Replacing the long-range repulsion in a 13-dot piece of the square lattice by a short-range lower bound

The dots, with one orbital each, lie on a square grid:

 1   2       3   4
 5   6   7   8   9
    10  11
    12  13

The 16 nearest-neighbour bonds are 1–2, 3–4, 5–6–7–8–9, 10–11, 12–13, 1–5, 2–6, 3–8, 4–9, 6–10, 7–11, 10–12 and 11–13. The Hamiltonian is H = −t Σ hᵢⱼ + U Σ nᵢ↑nᵢ↓ + Σ Vᵢⱼnᵢnⱼ, where hᵢⱼ = Σσ (c†ᵢσ cⱼσ + h.c.) hops along a bond. Here t = 1 and U = 20, so energies are in units of t. The last sum has each pair of dots once. At r spacings apart, Vᵢⱼ is 4/r rounded to 0.01.

E₀ is the lowest energy of this finite extended Hubbard model with three electrons. How much of the repulsion can a short-range model keep, while staying below it as an operator?

Bounds are rounded outwards (lower ones down, upper ones up), and the uniform repulsion W is rounded down. Errors come from the printed numbers.

Up to one-body terms the repulsion is ½Σᵢⱼ Vᵢⱼnᵢnⱼ, with Vᵢᵢ = U. Some of its rows are:
dot 1: 20.00, 4.00, 1.33, 1.00, 4.00, 2.83, 1.79, 1.26, 0.97, 1.79, 1.41, 1.26, 1.11
dot 2: 4.00, 20.00, 2.00, 1.33, 2.83, 4.00, 2.83, 1.79, 1.26, 2.00, 1.79, 1.33, 1.26
dot 3: 1.33, 2.00, 20.00, 4.00, 1.26, 1.79, 2.83, 4.00, 2.83, 1.41, 1.79, 1.11, 1.26
dot 4: 1.00, 1.33, 4.00, 20.00, 0.97, 1.26, 1.79, 2.83, 4.00, 1.11, 1.41, 0.94, 1.11
dot 5: 4.00, 2.83, 1.26, 0.97, 20.00, 4.00, 2.00, 1.33, 1.00, 2.83, 1.79, 1.79, 1.41
dot 6: 2.83, 4.00, 1.79, 1.26, 4.00, 20.00, 4.00, 2.00, 1.33, 4.00, 2.83, 2.00, 1.79

Put xᵢ = nᵢ − ρᵢ, with ρ = (0.36, 0.21, 0.19, 0.37, 0.24, 0.17, 0.05, 0.15, 0.29, 0.17, 0.17, 0.32, 0.31) rounded from the density of H's numerical ground state and adjusted so that Σxᵢ = 0; all eigenvalues below are on such neutral vectors. If V − W is positive semidefinite on them, dropping ½x·(V − W)x can only lower the energy. This is Onsager's argument, and it leaves the repulsion W and a one-body potential. The simpler model's ground state, tried in the full H, also gives an upper bound. A uniform on-site W can be as large as V's least eigenvalue, 14.300, whose charge pattern is (0.13, −0.18, −0.01, 0.04, −0.18, 0.53, −0.41, 0.19, −0.10, −0.41, 0.37, 0.26, −0.23). With W = 14.3, the dropped term's mean in H's numerical ground state is spread over V's eigenvectors as follows.

eigenvalue v | ⟨x²⟩ along it | ½(v − 14.3)⟨x²⟩
14.300 | 0.1727 | 0.000
14.698 | 0.2216 | 0.044
14.861 | 0.2458 | 0.069
15.488 | 0.1862 | 0.111
15.970 | 0.2605 | 0.218
16.577 | 0.2648 | 0.301
16.811 | 0.2265 | 0.284
17.292 | 0.2309 | 0.345
17.789 | 0.2060 | 0.359
19.793 | 0.1381 | 0.379
23.755 | 0.0345 | 0.163
26.105 | 0.0107 | 0.063

A small semidefinite program then chooses, for each of three ranges, a W that is positive semidefinite on neutral vectors and makes that mean nearly least, and V − W ⪰ 0 is checked exactly after rounding. The longest-ranged W is not shown. The table has each entry where some W isn't 0.

dot or pair | V | W on-site | W up to one bond
1 | 20.00 | 14.78 | 17.46
2 | 20.00 | 15.17 | 16.55
3 | 20.00 | 14.55 | 16.58
4 | 20.00 | 15.18 | 17.80
5 | 20.00 | 15.60 | 16.60
6 | 20.00 | 12.83 | 16.25
7 | 20.00 | 14.36 | 15.72
8 | 20.00 | 14.00 | 15.78
9 | 20.00 | 15.02 | 17.05
10 | 20.00 | 14.46 | 15.38
11 | 20.00 | 13.77 | 15.13
12 | 20.00 | 14.71 | 17.69
13 | 20.00 | 15.38 | 17.73
1–2 | 4.00 | 0 | 1.20
1–5 | 4.00 | 0 | 1.38
2–6 | 4.00 | 0 | 0.73
3–4 | 4.00 | 0 | 1.39
3–8 | 4.00 | 0 | 0.62
4–9 | 4.00 | 0 | 1.53
5–6 | 4.00 | 0 | 0.80
6–7 | 4.00 | 0 | 1.04
6–10 | 4.00 | 0 | 1.08
7–8 | 4.00 | 0 | 0.94
7–11 | 4.00 | 0 | 0.59
8–9 | 4.00 | 0 | 0.68
10–11 | 4.00 | 0 | 0.13
10–12 | 4.00 | 0 | 0.83
11–13 | 4.00 | 0 | 1.02
12–13 | 4.00 | 0 | 1.87

Each interacting model's energy is certified by Cholesky factorization in every spin sector, in about 0.2 s. The best determinant found, with Sᶻ = 3/2, gives −1.8218, which is 0.0553 above the last row's upper bound. Errors are measured from that bound, as shares of this correlation energy.

W | largest eigenvalue of V − W | dropped term's mean in H's state | Σ⟨nᵢ↑nᵢ↓⟩ in the simpler model | E₀ ≥ | E₀ ≤ | lower bound's error
none (Hartree) | 26.11 | 18.055 | 0.41 | −24.6772 | 9.3735 | 41230%
uniform on-site | 11.81 | 2.336 | 0.01 | −4.4620 | −1.4211 | 4674%
on-site | 11.45 | 1.881 | 0.01 | −4.1586 | −1.2067 | 4126%
up to one bond | 7.28 | 0.454 | 0.002 | −2.4115 | −1.7522 | 966%
up to two bonds | 5.49 | 0.229 | 0.0009 | −2.1137 | −1.8687 | 428%
all of V | 0.00 | 0.000 | 0.0008 | −1.8772 | −1.8771 | –

Cutting V off in the fluctuations x, while keeping the one-body potential, isn't safe. Taking U alone or U and the bonds' Vᵢⱼ as W leaves least eigenvalues of −5.70 and −5.00 in V − W, and gives energies of about 1.938 and −0.952, both above E₀.